Two-electron density-matrix bounds for H₂CNNO, (10e, 8o)

The model geometry is Cs, with these bond lengths in Å: C–N1 1.26; N1–N2 1.20; N2–O 1.21; each C–H 1.08. Angles: N2–N1–C 154°, O–N2–N1 134°, H1–C–N1 120°. Dihedrals: N2–N1–C–H1 −93°, O–N2–N1–C 180°. H is the Coulomb Hamiltonian of 10 electrons in the 8 natural orbitals of a ¹A′ CASSCF/def2-SVP solution, with 10 inner orbitals (9 a′, 1 a″) kept full. This finite model is defined by its integrals in double precision, and its lower bounds say nothing about the continuum.

Orbitals (Cs labels; main atomic weights):
1 (a′): σ(C–N1); C 2p 34%, N1 2p 31%, N1 2s 26%
2 (a″): π(N1–N2, N2–O); N2 2p 50%, N1 2p 28%
3 (a′): mixed; N2 2p 41%, N1 2p 32%
4 (a″): nonbonding; O 2p 52%, N1 2p 45%
5 (a′): mixed; C 2p 50%, N1 2p 28%
6 (a′): π*(C–N1); C 2p 48%, N1 2p 36%
7 (a″): π*(N1–N2, N2–O); N2 2p 49%, O 2p 26%
8 (a′): σ*(C–N1); C 2p 34%, N1 2s 26%, C 2s 23%

The determinant Φ with occupations |22222000⟩ lies at −222.4247 hartree. E is H's lowest singlet eigenvalue, in millihartree (mEh) from there, and −E will be called the correlation energy. How closely does each positivity condition bound E, and what does it forbid?

Energy bounds are rounded outwards (lower ones down, upper ones up). The gaps and percentages that follow come from the printed numbers, and are rounded down where marked ≥.

⟨H⟩ is linear in the one- and two-electron density matrices (the moments), so its minimum under conditions that every state obeys is a lower bound, here certified in interval arithmetic. The minimizing moments are called the optimum. With annihilators a, occupations n = a†a and their total N, ⟨B†B⟩ ≥ 0 for any linear combination B of monomials aa (D), a†a† (Q) or a†a (G). For aaa (T1) or a†aa (T2), the three-electron terms cancel in ⟨B†B + BB†⟩ ≥ 0. The moments are spin-invariant, and obey the sum rules ⟨X(N − 10)⟩ = ⟨XS_z⟩ = 0 for X = 1 or a†a. So the 10 electrons form 15 singlet and 30 triplet pairs, and the 6 holes 6 and 9. The 583 distinct moments fill blocks of these sizes.
operators | A′ | A″
D, Q, spin 0 | 21 | 15
D, Q, spin 1 | 13 | 15
G, spin 0 | 34 | 30
G, spin 1 | 34 | 30
T1, spin 1/2 | 85 | 83
T1, spin 3/2 | 25 | 31
T2, spin 1/2 | 260 | 252
T2, spin 3/2 | 110 | 114

H couples Φ by V = 140 mEh to a function with occupations |22220200⟩ that lies Δ = 601 above it, so those two alone reach about Δ/2 − √(V² + Δ²/4) = −31. Full CI (606 ¹A′ functions) gives a state Ψ with the leading weights |22222000⟩ 0.896, |22220200⟩ 0.032, |22202020⟩ 0.024, |22112110⟩ 0.0098, |21122110⟩ 0.0068, |20222020⟩ 0.0067 and occupations 1.984, 1.974, 1.970, 1.935, 1.920, 0.106, 0.093, 0.017. Ψ proves E ≤ −122.759 and is numerically exact, so a lower bound's gap to that is its own slack. Among cheaper upper bounds, CISD (73 functions) gives −113.2, CISDT (239 functions) gives −117.2 and CISDTQ (464 functions) gives −122.562.

In the ladder, Pauli caps each spin orbital at one electron. An eigenvalue is the least value of a condition's mean square over B with coefficients of norm 1, and the last column has those below −10⁻⁵ of the next two conditions, at each optimum.
conditions | E ≥ | gap | gap over −E | seconds | eigenvalues
D | −8917 | 8794.241 | 7164% | 0.1 | Q −4.0, G −20
D+Pauli | −5442 | 5319.241 | 4333% | 0.09 | Q −1.0, G −7.7
DQ | −490 | 367.241 | 299% | 0.1 | G −0.81, T1 −0.29
DG | −170.6 | 47.841 | 39% | 0.2 | Q −0.099, T1 −0.093
DQG | −135.70 | 12.941 | 11% | 0.2 | T1 −0.0077, T2 −0.014
DQG+T1 | −130.46 | 7.701 | 6.3% | 0.5 | T2 −0.0080
DQG+T2 | −123.394 | 0.635 | 0.52% | 3.8 | –
DQG+T1+T2 | −123.394 | 0.635 | 0.52% | 4.0 | –

D alone lets orbital 1 [σ(C–N1)] hold 4.84 electrons, and Pauli closes 40% of the D gap.

The D+Pauli optimum violates Q, for example on orbital 1 [σ(C–N1)]. For B = a†₁↑a†₁↓, B†B = (1−n₁↑)(1−n₁↓) = 1 − n₁↑ − n₁↓ + n₁↑n₁↓ has the mean 0.003 in Ψ, but −0.971 in that optimum. In all, Q closes 93% of the D+Pauli gap. Imposing this inequality alone gives E ≥ −4970, or 9.5% of the gain from Q.

The DQ optimum violates G, for example on orbitals 3 [mixed], 4 [nonbonding], 6 [π*(C–N1)] and 7 [π*(N1–N2, N2–O)]. Take B₁ = a†₇↑a₄↑, B₂ = a†₇↓a₄↓ and B₃ = a†₃↑a₆↑.
rounded mean of | Ψ | DQ
B₁†B₁ = n₄↑(1−n₇↑) = n₄↑ − n₄↑n₇↑ | 0.953 | 0.757
B₂†B₂ = n₄↓(1−n₇↓) = n₄↓ − n₄↓n₇↓ | 0.953 | 0.757
B₃†B₃ = (1−n₃↑)n₆↑ = n₆↑ − n₃↑n₆↑ | 0.013 | 0.124
B₁†B₂ = a†₄↑a₇↑a†₇↓a₄↓ = −a†₄↑a†₇↓a₇↑a₄↓ | 0.005 | 0.006
B₁†B₃ = a†₄↑a₇↑a†₃↑a₆↑ = a†₃↑a†₄↑a₇↑a₆↑ | 0.041 | 0.300
B₂†B₃ = a†₄↓a₇↓a†₃↑a₆↑ = a†₃↑a†₄↓a₇↓a₆↑ | 0.053 | 0.301
For B = B₁ + B₂ − 2B₃, the last column gives ⟨B†B⟩ = 0.757 + 0.757 + 4×0.124 + 2×0.006 − 4×0.300 − 4×0.301 = −0.382, against 1.592 in Ψ. In all, G closes 96% of the DQ gap. Imposing this 3×3 block alone gives E ≥ −483, or 2.0% of the gain from G. All of G on these 4 orbitals gives E ≥ −438, or 15% of that gain.

The DG optimum violates Q, for example on orbitals 4 [nonbonding] and 7 [π*(N1–N2, N2–O)]. Take B₁ = a†₇↑a†₇↓ and B₂ = a†₄↑a†₄↓.
rounded mean of | Ψ | DG
B₁†B₁ = (1−n₇↑)(1−n₇↓) = 1 − n₇↑ − n₇↓ + n₇↑n₇↓ | 0.942 | 0.901
B₂†B₂ = (1−n₄↑)(1−n₄↓) = 1 − n₄↑ − n₄↓ + n₄↑n₄↓ | 0.025 | 0.004
B₁†B₂ = a₇↓a₇↑a†₄↑a†₄↓ = a†₄↑a†₄↓a₇↓a₇↑ | −0.153 | −0.189
In the last column the cross term's size exceeds the Cauchy–Schwarz limit √(0.901×0.004) = 0.060. For B = B₁ + 4B₂, ⟨B†B⟩ = 0.901 + 16×0.004 − 8×0.189 = −0.547, against 0.118 in Ψ. In all, Q closes 73% of the DG gap. Imposing this 2×2 block alone gives E ≥ −168.4, or 6.3% of the gain from Q. All of Q on these 2 orbitals gives E ≥ −168.1, or 7.2% of that gain.

The DQG optimum violates T1, for example on orbitals 5 [mixed], 6 [π*(C–N1)] and 8 [σ*(C–N1)]. Take B₁ = a₈↑a₆↓a₅↑ and B₂ = a₈↑a₆↑a₅↓ (braces are anticommutators).
rounded mean of | Ψ | DQG
{B₁†, B₁} = n₅↑n₆↓n₈↑ + (1−n₅↑)(1−n₆↓)(1−n₈↑) = 1 − n₅↑ − n₆↓ − n₈↑ + n₅↑n₆↓ + n₅↑n₈↑ + n₆↓n₈↑ | 0.0061 | 0.0052
{B₂†, B₂} = n₅↓n₆↑n₈↑ + (1−n₅↓)(1−n₆↑)(1−n₈↑) | 0.0030 | −0.0005
{B₁†, B₂} = [n₈↑ + (1−n₈↑)]a†₅↑a†₆↓a₆↑a₅↓ = a†₅↑a†₆↓a₆↑a₅↓ | −0.0034 | −0.0038
The last column's −0.0005 for B₂ is already impossible, and the cross term makes it worse. For B = B₁ + B₂, ⟨B†B + BB†⟩ = 0.0052 − 0.0005 − 2×0.0038 = −0.0029, against 0.0023 in Ψ. In all, T1 closes 40% of the DQG gap. Imposing this 2×2 block alone gives E ≥ −135.51, or 3.6% of the gain from T1. All of T1 on these 3 orbitals gives E ≥ −135.47, or 4.4% of that gain.

The DQG optimum violates T2, for example on orbitals 5 [mixed], 6 [π*(C–N1)] and 8 [σ*(C–N1)]. Take B₁ = a†₅↓a₆↑a₅↑ and B₂ = a†₈↓a₈↑a₆↑.
rounded mean of | Ψ | DQG
{B₁†, B₁} = n₅↑(1−n₅↓)n₆↑ + (1−n₅↑)n₅↓(1−n₆↑) = n₅↓ − n₅↑n₅↓ + n₅↑n₆↑ − n₅↓n₆↑ | 0.0021 | 0.0002
{B₂†, B₂} = n₆↑n₈↑(1−n₈↓) + (1−n₆↑)(1−n₈↑)n₈↓ | 0.0027 | 0.0002
{B₁†, B₂} = −[n₆↑ + (1−n₆↑)]a†₅↑a†₈↓a₈↑a₅↓ = −a†₅↑a†₈↓a₈↑a₅↓ | −0.0011 | −0.0024
In the last column the cross term's size exceeds the Cauchy–Schwarz limit √(0.0002×0.0002) = 0.0002. For B = B₁ + B₂, ⟨B†B + BB†⟩ = 0.0002 + 0.0002 − 2×0.0024 = −0.0044, against 0.0026 in Ψ. In all, T2 closes 95% of the DQG gap. Imposing this 2×2 block alone gives E ≥ −135.51, or 1.5% of the gain from T2. All of T2 on these 3 orbitals gives E ≥ −135.40, or 2.4% of that gain.

The DQG+T1 optimum violates T2, for example on orbitals 3 [mixed], 6 [π*(C–N1)] and 7 [π*(N1–N2, N2–O)]. Take B₁ = a†₇↓a₇↑a₆↑ and B₂ = a†₃↓a₆↑a₃↑.
rounded mean of | Ψ | DQG+T1
{B₁†, B₁} = n₆↑n₇↑(1−n₇↓) + (1−n₆↑)(1−n₇↑)n₇↓ = n₇↓ + n₆↑n₇↑ − n₆↑n₇↓ − n₇↑n₇↓ | 0.0085 | 0.0055
{B₂†, B₂} = n₃↑(1−n₃↓)n₆↑ + (1−n₃↑)n₃↓(1−n₆↑) | 0.0021 | 0.0015
{B₁†, B₂} = −[n₆↑ + (1−n₆↑)]a†₃↓a†₇↑a₇↓a₃↑ = −a†₃↓a†₇↑a₇↓a₃↑ | −0.0019 | −0.0042
In the last column the cross term's size exceeds the Cauchy–Schwarz limit √(0.0055×0.0015) = 0.0029. For B = B₁ + B₂, ⟨B†B + BB†⟩ = 0.0055 + 0.0015 − 2×0.0042 = −0.0014, against 0.0068 in Ψ. In all, T2 closes 92% of the DQG+T1 gap. Imposing this 2×2 block alone gives E ≥ −130.42, or 0.6% of the gain from T2. All of T2 on these 3 orbitals gives E ≥ −130.40, or 0.8% of that gain.

The optima's moments, here and above, are uncertified. In this selection, n with no arrow counts both spins, and S is an orbital's spin.
rounded mean of | Ψ | DQG+T1+T2 | DQG+T1 | DQG | DQ
n₁ | 1.984 | 1.984 | 1.983 | 1.981 | 1.830
n₂ | 1.974 | 1.974 | 1.970 | 1.970 | 1.894
n₃ | 1.970 | 1.970 | 1.963 | 1.960 | 1.750
n₄ | 1.935 | 1.934 | 1.926 | 1.925 | 1.701
n₅ | 1.920 | 1.919 | 1.914 | 1.910 | 1.771
n₆ | 0.106 | 0.108 | 0.121 | 0.126 | 0.403
n₇ | 0.093 | 0.095 | 0.104 | 0.107 | 0.479
n₈ | 0.017 | 0.017 | 0.020 | 0.021 | 0.171
a†₆↑a†₆↓a₅↓a₅↑ | −0.178 | −0.178 | −0.183 | −0.188 | −0.296
a†₇↑a†₇↓a₄↓a₄↑ | −0.153 | −0.153 | −0.163 | −0.162 | −0.256
a†₇↑a†₇↓a₂↓a₂↑ | −0.081 | −0.082 | −0.088 | −0.088 | −0.094
S₃·S₆ | −0.013 | −0.013 | −0.015 | −0.015 | −0.056
S₄·S₇ | −0.008 | −0.008 | −0.009 | −0.009 | −0.008

So −123.394 ≤ E ≤ −122.759. CISD provably holds at least 113.2/135.70 ≥ 83.4% of the correlation energy by DQG, and 113.2/123.394 ≥ 91.7% by DQG+T1+T2.